Josephson array at offset charge 1/2 on the simple cubic lattice: moment bootstrap

On the infinite simple cubic lattice, each site has a phase θ and an integer charge n = −i∂/∂θ. A site has 6 neighbours. With ν = n − 1/2 and θ_ij = θ_i − θ_j,
H = ½ Σ ν_i² − 0.1 Σ_⟨ij⟩ cos θ_ij.
Bound the ground-state energy per site, e.

Bounds and proved ranges are rounded outwards (lower ends down, upper ends up). Gaps come from the rounded bounds.

A first lower bound is an uncertainty relation. Let C + iS = 0.1 Σ_j exp i(θ − θ_j) around a site, so that C² + S² ≤ 0.36. For A = ν − i(2/3)S, A†A ≥ 0 reads ν² ≥ (2/3)C − (4/9)S². A site's energy is at least ½ν² − ½C ≥ (2/9)C² − (1/6)C − 0.08, so e ≥ −0.11125. Using instead ν² ≥ 1/4 and C ≤ 0.6 gives −0.175.

Trial states give the upper bounds 0.0258 from a mean-field product with ⟨n⟩ = 0.50 and |⟨exp iθ⟩| = 0.64; 0.0240 from a product of clusters of 4 sites.

The bootstrap works with the moments of a large periodic lattice's ground state, which stays a ground state when averaged over the space group, complex conjugation, the global phase and (θ, ν) → (−θ, −ν). Let 1 be a neighbour of site 0, with a prime for another such neighbour, and average over the choices. Products are Weyl-ordered. Then
e = ½⟨ν²⟩ − 0.3⟨cos(θ₀ − θ₁)⟩.
Minimizing this under constraints that the ground state obeys gives a lower bound. For any operators O, the matrix ⟨O†O′⟩ is positive (positivity), and ⟨[H, O]⟩ = 0 (stationarity). As no O can lower the energy, the matrix G(O, O′) = ½⟨O†[H, O′] + O′†[H, O]⟩ is positive too (stability). For example,
⟨[H, ν₀ exp i(θ₀ − θ₁)]⟩ = −0.05 − ¼⟨cos(θ₁ − θ₁′)⟩ − ⟨ν₀ν₁ cos(θ₀ − θ₁)⟩ + ⟨ν₀² cos(θ₀ − θ₁)⟩ + 0.05⟨cos(2θ₀ − 2θ₁)⟩ + ¼⟨cos(2θ₀ − θ₁ − θ₁′)⟩ = 0
G(ν, ν) = 0.3⟨cos(θ₀ − θ₁)⟩
G(exp(iθ), exp(iθ)) = 1/2
G(ν exp(iθ), ν exp(iθ)) = 1/8 + (3/2)⟨ν²⟩ + 0.3⟨cos(θ₀ − θ₁)⟩
G(exp(iθ), ν exp(iθ)) = 1/4 + ⟨ν²⟩

The first rung is positivity for the operators 1, ν₀, and ν_j and exp ±iθ_0j for the 6 neighbours j of site 0. Later rungs add stationarity and stability, which grow with the moments in use, and these groups of operators (not counting any that the first rung has):
phases (25 operators): exp iθ within two steps
far (78 operators): ν and exp iθ_ij on bonds with an end within one step
two-step (66 operators): exp iθ_ik for two-step paths ijk that contain site 0
doubles (102 operators): exp 2iθ_ij on bonds at site 0, and exp ±i(θ_ji + θ_jk) for paths ijk that contain site 0
kicks (38 operators): exp iθ_i times 1, ν_i, ν_j or exp iθ_ij on the same bonds
currents (24 operators): ν_i exp ±iθ_ij there
integers: ⟨O†N(N − 1)O′⟩ is positive for phase factors O, as N = n₀ or n₀ + n_j is a whole number
Each dual certificate is checked in interval arithmetic. Its residual is controlled by a priori bounds from ⟨ν²⟩ ≤ 0.86, which holds because e is at most the energy of n = 0.

Each row keeps the earlier constraints. Where there was a choice, the first column shows the gap that each candidate would leave, and the best was taken. Gaps to 0.0240 are relative to the best trial state's gain over the state n = 0, which is 1/8 − 0.0240 = 0.1010.
gap if added | added | moments | largest matrix | e ≥ | gap | seconds (other candidates excluded)
– | first rung | 10 | 20 | −0.0806 | 104% | 0.01
phases 104%, far 99%, two-step 82%, doubles 79%, kicks 63%, currents 64%, integers 80%, stationarity 104%, stability 104% | kicks | 29 | 38 | −0.0401 | 63% | 0.03
phases 61%, far 63%, two-step 63%, doubles 63%, currents 63%, integers 36%, stationarity 62%, stability 63% | integers | 57 | 38 | −0.0122 | 36% | 0.06
phases 31%, far 36%, two-step 35%, doubles 36%, currents 28%, stationarity 34%, stability 34% | currents | 59 | 44 | −0.0043 | 28% | 0.07
phases 21%, far 24%, two-step 20%, doubles 26%, stationarity 27%, stability 28% | two-step | 215 | 110 | 0.0036 | 20% | 0.3
phases 20%, far 19%, doubles 20%, stationarity 20%, stability 20% | far | 291 | 188 | 0.0045 | 19% | 1
phases 19%, doubles 19%, stationarity 18%, stability 19% | stationarity | 291 | 188 | 0.0054 | 18% | 2
phases 18%, doubles 18%, stability 18% | doubles | 508 | 290 | 0.0060 | 18% | 7
phases 18%, stability 17% | stability | 675 | 290 | 0.0064 | 17% | 8
– | phases | 689 | 290 | 0.0064 | 17% | 10
The last rung has 45 stationarity equations. Its gap is 50% without integers, 21% without currents, 19% without far, 19% without two-step, 18% without doubles, 18% without stability, 18% without stationarity and still 17% without kicks or without phases.

Some optimal moments of the first and last rungs follow. They are uncertified, and quantities at an optimum use their unrounded values. Extremizing a moment on the last rung, with the energy held below the best trial state's, proves a range for it. A dash marks a first-rung moment that isn't in e, or a range that wasn't calculated.
moment | first rung | last rung | proved range
⟨ν²⟩ | 0.107 | 0.287 | 0.264 to 0.349
⟨cos(θ₀ − θ₁)⟩ | 0.45 | 0.46 | 0.36 to 0.51
⟨ν₀ν₁⟩ | – | −0.03 | −0.11 to 0.06
⟨cos(2θ₀ − 2θ₁)⟩ | – | 0.026 | –
At the last optimum, G(exp(iθ), ν exp(iθ))² ≤ G(exp(iθ), exp(iθ)) G(ν exp(iθ), ν exp(iθ)) reads 0.537² ≤ 0.500 × 0.693. In all, 0.0064 ≤ e ≤ 0.0240.

With kicks, integers, currents, two-step and far added, at other Josephson couplings:
factor | e ≥ | trial state's e | ⟨ν²⟩
1/4 | 0.0994 | 0.1045 | 0.249 to 0.275
1/2 | 0.0708 | 0.0807 | 0.249 to 0.312
2 | −0.153 | −0.119 | 0.26 to 0.59
4 | −0.533 | −0.496 | 0.38 to 0.86